Ten s and d bosons between the U(5) and SU(3) limits: the lowest L = 0 level

In the interacting boson model of a nucleus, ten bosons occupy one s and five d states. With n_d the number of d bosons, d̃_m = (−1)^m d_(−m) and T_k = [d† × d̃] coupled to rank k,
H = 20 n_d − Q·Q, Q = d†s + s†d̃ − (√7/2) T₂,
in units of the quadrupole strength. Bound E, the lowest energy with angular momentum L = 0.

After allowing for any numerical error, bounds are rounded outwards (lower ones down, upper ones up), and gaps come from the printed numbers. In the pair matrices, diagonal elements are rounded down, and the others away from zero.

Q is a generator of SU(3), and Q·Q = C/2 − 3L(L + 1)/8, with the Casimir C = λ² + μ² + λμ + 3λ + 3μ. So at L = 0, H = f − 0.5 C, with f = 20 n_d, and E is at least the sum of the parts' minima. Here f ≥ 0. With C ≤ 20·23 (at λ = 20, μ = 0), E ≥ 0 − 230 ≥ −230.00.

H is also a sum over 45 pairs, once one-body terms are shared among 9 partners. On the pair states (s², d²) of spin 0, (sd, d²) of spin 2 and d² of spin 4, the pair Hamiltonian, rounded so that its lowest eigenvalues can only fall, is [−1.1112, −4.4722; −4.4722, 0.3333], [−0.6389, 3.7417; 3.7417, 4.5833] and 2.8333, with lowest eigenvalues ≥ −4.9191, −2.5905 and 2.8333. So E ≥ 45·(−4.9191) ≥ −221.36. Fixing ⟨L·L⟩ = 0 gives −138.52. That optimum is no state, since its unrounded moments give ⟨|d†s − s†d̃|²⟩ ≈ −87 and ⟨T₃·T₃⟩ ≈ −12.

Squares of one-body operators can't be negative, so they can be subtracted from H first, as can any multiple of L·L, which vanishes in this sector. The best choice, rounded, is O₁†·O₁ + 0.5936 L·L, with O₁ = −0.29 d†s + 0.488 s†d̃ + 0.134 (√7/2) T₂. The pair matrices become [−1.2046, −3.8393; −3.8393, 6.5423], [−1.4336, 3.6921; 3.6921, 7.307] and −2.7848, with lowest eigenvalues ≥ −2.785, −2.7845 and −2.7848. So E ≥ 45·(−2.785) ≥ −125.33. Unrounded, the bound is −125.31. Reoptimized, it falls to −128.44 without the squares of rank 2, while any other one kind can be left out to these digits.

The lowest L = 0 states of the three symmetry limits, and diagonalization (203 states), give upper bounds. The relaxations' moments are uncertified.
source | bound on E | ⟨n_d⟩ | ⟨n_d²⟩ | ⟨Q·Q⟩
U(5) vibrator | ≤ −49.99 | 0 | 0 | 50.00
O(6) γ-soft rotor | ≤ −78.22 | 4.09 | 19.64 | 160.05
SU(3) rotor | ≤ −103.68 | 6.32 | 42.35 | 230.00
diagonalization | ≤ −123.37 | 4.20 | 20.67 | 207.34
with squares (30 ms) | ≥ −125.31 | 4.03 | 21.60 | 205.82
pairs and L·L (20 ms) | ≥ −138.52 | 2.93 | 29.31 | 197.13
So −125.31 ≤ E ≤ −123.37, with the lower bound from the unrounded squares, which aren't printed. Relative to the quadrupole energy 207.34, the gaps are 51% for the separate Casimirs, 7.3% for pairs with ⟨L·L⟩ fixed and 0.94% with squares.

Two lower bounds and the upper bound, for even L up to 8:
L | Casimirs | with squares | E ≤
0 | −230.00 | −125.31 | −123.37
2 | −207.75 | −121.75 | −119.30
4 | −182.50 | −113.43 | −110.02
6 | −154.25 | −100.33 | −95.77
8 | −123.00 | −82.44 | −76.79
E(2) − E(0) lies between 1.62 and 6.01, and the ratio [E(4) − E(0)]/[E(2) − E(0)] between 1.97 and 8.25.